A Robin wall in a quadratic potential

(a) A particle on x > 0, with ψ′(0) = −(1/4)ψ(0), has H = −d²/dx² + V with V = x² (ħ²/2m = 1). Enclose its lowest energy E₀.
(b) A particle on x > 0, with ψ′(0) = −ψ(0), has H = −d²/dx² + V with V = x² (ħ²/2m = 1). Enclose its lowest energy E₀.

Bounds are rounded outwards (lower ones down, upper ones up). Gaps and percentages come from the rounded numbers as printed.

(a) The energy is ∫(ψ′² + Vψ²) − (1/4)ψ(0)². Completing the square with any W gives ∫((ψ′ + Wψ)² + Uψ²), with U = V + W′ − W², plus a boundary term. The boundary term is (W(0) − 1/4)ψ(0)², so W(0) = 1/4 gives E₀ ≥ inf U.

For W = 1/4, U = x² − 1/16, and
  U + 1/16 = x² ≥ 0
so E₀ ≥ −1/16 = −0.0625.

With W = 1/4 + ax, inf U is largest near a = 0.824. For W = 1/4 + 4x/5, U = x² + 4/5 − (16x²/25 + 2x/5 + 1/16), and
  U − 5/8 = 9x²/25 − 2x/5 + 9/80 = (9/25)(x − 5/9)² + 1/720 ≥ 0
so E₀ ≥ 5/8 = 0.625.

Upper bound. In this form of the energy a trial state needs no condition at 0. Take ψ = (1 + 5x/3)φ with φ = e^(−5x/3), so that ψ′/φ = −25x/9. Averaging over the normalized φ², ⟨xⁿ⁺¹⟩/⟨xⁿ⟩ = 3(n + 1)/10, so ⟨x⟩ = 3/10, ⟨x²⟩ = 9/50, ⟨x³⟩ = 81/500 and ⟨x⁴⟩ = 243/1250. Then
  norm = ⟨25x²/9 + 10x/3 + 1⟩ = 1/2 + 1 + 1 = 5/2
  kinetic = ⟨625x²/81⟩ = 25/18
  potential = ⟨25x⁴/9 + 10x³/3 + x²⟩ = 27/50 + 27/50 + 9/50 = 63/50
Also ψ(0)²/∫φ² = 10/3, so E₀ ≤ (25/18 + 63/50 − 5/6)/(5/2) = 817/1125 < 0.7263.

Take ψ = (1 + 2x + 3x²)φ with φ = e^(−5x/2), so that ψ′/φ = −15x²/2 + x − 1/2. Averaging over the normalized φ², ⟨xⁿ⁺¹⟩/⟨xⁿ⟩ = (n + 1)/5, so ⟨x⟩ = 1/5, ⟨x²⟩ = 2/25, ⟨x³⟩ = 6/125, ⟨x⁴⟩ = 24/625, ⟨x⁵⟩ = 24/625 and ⟨x⁶⟩ = 144/3125. Then
  norm = ⟨9x⁴ + 12x³ + 10x² + 4x + 1⟩ = 216/625 + 72/125 + 4/5 + 4/5 + 1 = 2201/625
  kinetic = ⟨225x⁴/4 − 15x³ + 17x²/2 − x + 1/4⟩ = 54/25 − 18/25 + 17/25 − 1/5 + 1/4 = 217/100
  potential = ⟨9x⁶ + 12x⁵ + 10x⁴ + 4x³ + x²⟩ = 1296/3125 + 288/625 + 48/125 + 24/125 + 2/25 = 4786/3125
Also ψ(0)²/∫φ² = 5, so E₀ ≤ (217/100 + 4786/3125 − 5/4)/(2201/625) = 7661/11005 < 0.6962.

So 0.6250 ≤ E₀ ≤ 0.6962, a gap of 9.5% of the height above the sum of min V and the bare contact level (0.751). Numerically (uncertified) E₀ ≈ 0.68856. On the same scale the lower bounds −0.0625 and 0.6250 miss it by 100% and 8.5%, and the upper bounds 0.7263 and 0.6962 by 5.0% and 1.0%.

(b) The energy is ∫(ψ′² + Vψ²) − ψ(0)². The boundary term is (W(0) − 1)ψ(0)², so W(0) = 1 gives E₀ ≥ inf U.

For W = 1, U = x² − 1, and
  U + 1 = x² ≥ 0
so E₀ ≥ −1.

With W = 1 + ax, inf U is largest near a = 0.371. For W = 1 + x/3, U = x² + 1/3 − (x²/9 + 2x/3 + 1), and
  U + 19/24 = 8x²/9 − 2x/3 + 1/8 = (8/9)(x − 3/8)² ≥ 0
so E₀ ≥ −19/24 > −0.792.

Upper bound. Take ψ = (1 + x)φ with φ = e^(−2x), so that ψ′/φ = −2x − 1. Averaging over the normalized φ², ⟨xⁿ⁺¹⟩/⟨xⁿ⟩ = (n + 1)/4, so ⟨x⟩ = 1/4, ⟨x²⟩ = 1/8, ⟨x³⟩ = 3/32 and ⟨x⁴⟩ = 3/32. Then
  norm = ⟨x² + 2x + 1⟩ = 1/8 + 1/2 + 1 = 13/8
  kinetic = ⟨4x² + 4x + 1⟩ = 1/2 + 1 + 1 = 5/2
  potential = ⟨x⁴ + 2x³ + x²⟩ = 3/32 + 3/16 + 1/8 = 13/32
Also ψ(0)²/∫φ² = 4, so E₀ ≤ (5/2 + 13/32 − 4)/(13/8) = −35/52 < −0.673.

So −0.792 ≤ E₀ ≤ −0.673, a gap of 38% of the height above the sum of min V and the bare contact level (0.315). Numerically (uncertified) E₀ ≈ −0.6848. On the same scale the lower bounds −1.000 and −0.792 miss it by 100% and 34%, and the upper by 3.7%.